Bounds on LiHe₂H⁶⁺ (centred triangle, R = 1.25 bohr) carried over from other molecules

Two electrons move in the continuum around fixed nuclei: He(1), He(2) and H form an equilateral triangle, at a distance R from Li at its centre, where R = 1.25. In atomic units Ĥ = h₁ + h₂ + 1/r₁₂, with h = −∇²/2 − 3/r_Li − 2/r_He(1) − 2/r_He(2) − 1/r_H. Energies omit the nuclear repulsion, 3/1.25 + 2·6/1.25 + 2·2/2.165 + 4/2.165 ≈ 15.695. The point group is C2v, with Li at (0, 0, 0.16), He(1) at (0, 1.08, −0.47), He(2) at (0, −1.08, −0.47) and H at (0, 0, 1.41). How well do certified results for other charges and sizes bound the energy E of its lowest singlet and triplet, with no new integral?

Bounds are rounded outwards (lower ones down, upper ones up), with L/κ and its weighted sum rounded down and the cost of missing charge up. Percentages come from the printed numbers.

Let another molecule have the certified lower bound L, and fit on some of these centres when enlarged κ times. Scaling gives κT − ΣZ/r + 1/r₁₂ ≥ L/κ with its charges Z, where T is the kinetic energy. Averaging over equivalent placings shares those charges out. From a library of solved molecules of comparable charge and size, a linear program picks some, with weights w that use no more repulsion than Ĥ has (Σw ≤ 1), and leave a share t = 1 − Σwκ ≥ 0 of T. If charges totalling z are missing once w is rounded down, they and tT are bounded like a hydrogenic atom, which costs z²/t for singlets and 5z²/(8t) for triplets. Then E is at least Σ wL/κ less that cost. Each row names a molecule, its charges and the centres that it is put on, and κ is the first two centres' distance here over that in the molecule (rounded up if irrational).

singlets of diatomics | L | κ | Z at Li | Z at He(1) | Z at H | L/κ | w
Li₂⁴⁺ (3, 3) on He(1), H | −10.670 | 2.165064/3 ≈ 0.72169 | 0 | 1.5 | 3 | −14.785 | 0.267
B₂⁸⁺ (5, 5) on Li, He(1) | −34.558 | 1.25/1 = 1.25 | 5 | 2.5 | 0 | −27.647 | 0.6
C₂¹⁰⁺ (6, 6) on He(1), H | −44.857 | 2.165064/1.25 ≈ 1.73206 | 0 | 3 | 6 | −25.899 | 0.032
weighted sum |  | 0.99811715 | 3 | 1.9965 | 0.993 | −21.3646 | 0.899

With z = 2·0.0035 + 0.007 and t = 0.00188285, E ≥ −21.3646 − 0.1041 = −21.4687.

singlets of up to three centres | L | κ | Z at Li | Z at He(1) | Z at H | L/κ | w
He₃⁴⁺ (2, 2, 2) on He(1), Li, He(2) | −7.411 | 1.25/2 = 0.625 | 2 | 2 | 0 | −11.858 | 0.41
He₃⁴⁺ (2, 2, 2) on He(1), Li, H | −7.411 | 1.25/2 = 0.625 | 2 | 1 | 2 | −11.858 | 0.06
BeHe₂⁶⁺ (2, 4, 2) on He(1), Li, He(2) | −21.790 | 1.25/1 = 1.25 | 4 | 2 | 0 | −17.432 | 0.25
Li₃⁷⁺ (3, 3, 3) on He(1), Li, He(2) | −16.065 | 1.25/1.5 = 5/6 | 3 | 3 | 0 | −19.278 | 0.06
Be₃¹⁰⁺ (4, 4, 4) on He(1), Li, H | −35.433 | 1.25/0.8 = 1.5625 | 4 | 2 | 4 | −22.678 | 0.22
weighted sum |  | 1 | 3 | 2 | 1 | −16.0771 | 1

No charge is missing, so E ≥ −16.0771.

singlets of up to four centres | L | κ | Z at Li | Z at He(1) | Z at H | L/κ | w
BeHe₂⁶⁺ (2, 4, 2) on He(1), Li, He(2) | −21.790 | 1.25/1 = 1.25 | 4 | 2 | 0 | −17.432 | 0.25
BeLiHe⁷⁺ (3, 4, 2) on He(1), Li, He(2) | −26.691 | 1.25/0.8 = 1.5625 | 4 | 2.5 | 0 | −17.083 | 1/6
He₄⁶⁺ (2, 2, 2, 2) on Li, He(1), He(2), H | −9.140 | 1.25/2 = 0.625 | 2 | 2 | 2 | −14.624 | 5/12
LiHeH₂⁵⁺ (3, 2, 1, 1) on Li, He(1), He(2), H | −13.771 | 1.25/1.25 = 1 | 3 | 1.5 | 1 | −13.771 | 1/6
weighted sum |  | 1 | 3 | 2 | 1 | −15.5937 | 1

No charge is missing, so E ≥ −15.5937. From above, the library's best singlet trial function for this shape, that of LiHeH₂⁵⁺ (3, 2, 1, 1) on Li, He(1), He(2), H, with κ = 1, has T ≤ 7.253, 1/r₁₂ ≤ 1.530 and Σ1/r ≥ 5.267 at Li, 1.824 at He(1) and 1.550 at He(2)/H, so E ≤ 7.253 + (1.530 − 3·5.267 − 2·1.824 − 3·1.550) ≤ −15.316.

triplets of diatomics | L | κ | Z at Li | Z at He(1) | Z at H | L/κ | w
Li₂⁴⁺ (3, 3) on Li, He(1) | −11.508 | 1.25/2 = 0.625 | 3 | 1.5 | 0 | −18.413 | 0.048
Li₂⁴⁺ (3, 3) on He(1), He(2) | −10.670 | 2.165064/3 ≈ 0.72169 | 0 | 3 | 0 | −14.785 | 0.354
BeLi⁵⁺ (4, 3) on Li, H | −17.246 | 1.25/1.25 = 1 | 4 | 0 | 3 | −17.246 | 0.128
B₂⁸⁺ (5, 5) on Li, He(1) | −34.001 | 1.25/1 = 1.25 | 5 | 2.5 | 0 | −27.201 | 0.345
B₂⁸⁺ (5, 5) on Li, H | −34.001 | 1.25/1 = 1.25 | 5 | 0 | 5 | −27.201 | 0.122
weighted sum |  | 0.99722826 | 2.991 | 1.9965 | 0.994 | −21.0281 | 0.997

With z = 0.009 + 2·0.0035 + 0.006 and t = 0.00277174, E ≥ −21.0281 − 0.1092 = −21.1373.

triplets of up to three centres | L | κ | Z at Li | Z at He(1) | Z at H | L/κ | w
He₃⁴⁺ (2, 2, 2) on He(1), Li, He(2) | −7.241 | 1.25/2 = 0.625 | 2 | 2 | 0 | −11.586 | 0.47
BeHe₂⁶⁺ (2, 4, 2) on He(1), Li, He(2) | −17.874 | 1.25/1 = 1.25 | 4 | 2 | 0 | −14.300 | 0.19
BeHe₂⁶⁺ (2, 4, 2) on He(1), Li, H | −17.874 | 1.25/1 = 1.25 | 4 | 1 | 2 | −14.300 | 0.06
Li₃⁷⁺ (3, 3, 3) on He(1), Li, He(2) | −15.716 | 1.25/1.5 = 5/6 | 3 | 3 | 0 | −18.860 | 0.06
Be₃¹⁰⁺ (4, 4, 4) on He(1), Li, H | −33.378 | 1.25/0.8 = 1.5625 | 4 | 2 | 4 | −21.362 | 0.22
weighted sum |  | 1 | 3 | 2 | 1 | −14.8517 | 1

No charge is missing, so E ≥ −14.8517.

triplets of up to four centres | L | κ | Z at Li | Z at He(1) | Z at H | L/κ | w
LiHe₂⁵⁺ (2, 3, 2) on He(1), Li, He(2) | −13.458 | 1.25/1 = 1.25 | 3 | 2 | 0 | −10.767 | 0.1
BeHe₂⁶⁺ (2, 4, 2) on He(1), Li, He(2) | −17.874 | 1.25/1 = 1.25 | 4 | 2 | 0 | −14.300 | 0.4
He₄⁶⁺ (2, 2, 2, 2) on Li, He(1), He(2), H | −8.758 | 1.25/2 = 0.625 | 2 | 2 | 2 | −14.013 | 0.4
LiHe₃⁷⁺ (3, 2, 2, 2) on Li, He(1), He(2), H | −16.625 | 1.25/1 = 1.25 | 3 | 2 | 2 | −13.300 | 0.1
weighted sum |  | 1 | 3 | 2 | 1 | −13.7319 | 1

No charge is missing, so E ≥ −13.7319. From above, the library's best triplet trial function for this shape, that of LiHeH₂⁵⁺ (3, 2, 1, 1) on Li, He(1), He(2), H, with κ = 1, has T ≤ 7.379, 1/r₁₂ ≤ 0.773 and Σ1/r ≥ 3.889 at Li, 2.934 at He(1) and 1.308 at He(2)/H, so E ≤ 7.379 + (0.773 − 3·3.889 − 2·2.934 − 3·1.308) ≤ −13.307.

Solving this system directly shows the losses. In brackets is each bound's distance from the direct upper bound, relative to the ionization energy (the ion's ground energy, from a separate trial function, less this level's upper bound: −8.534 + 15.386 = 6.852 for ¹A₁, −8.534 + 13.462 = 4.928 for ³B₂):

spin | direct enclosure | direct, without electron repulsion | carried lower bounds | carried upper bound
singlet | [−15.3868302, −15.3867954] | −17.076 (25%) | −21.4687 (89%), −16.0771 (10%), −15.5937 (3.0%) | −15.316 (1.0%)
triplet | [−13.4627620, −13.4627076] | −14.270 (16%) | −21.1373 (156%), −14.8517 (28%), −13.7319 (5.5%) | −13.307 (3.2%)

The carried bounds alone put the triplet at least 1.5841 above the singlet.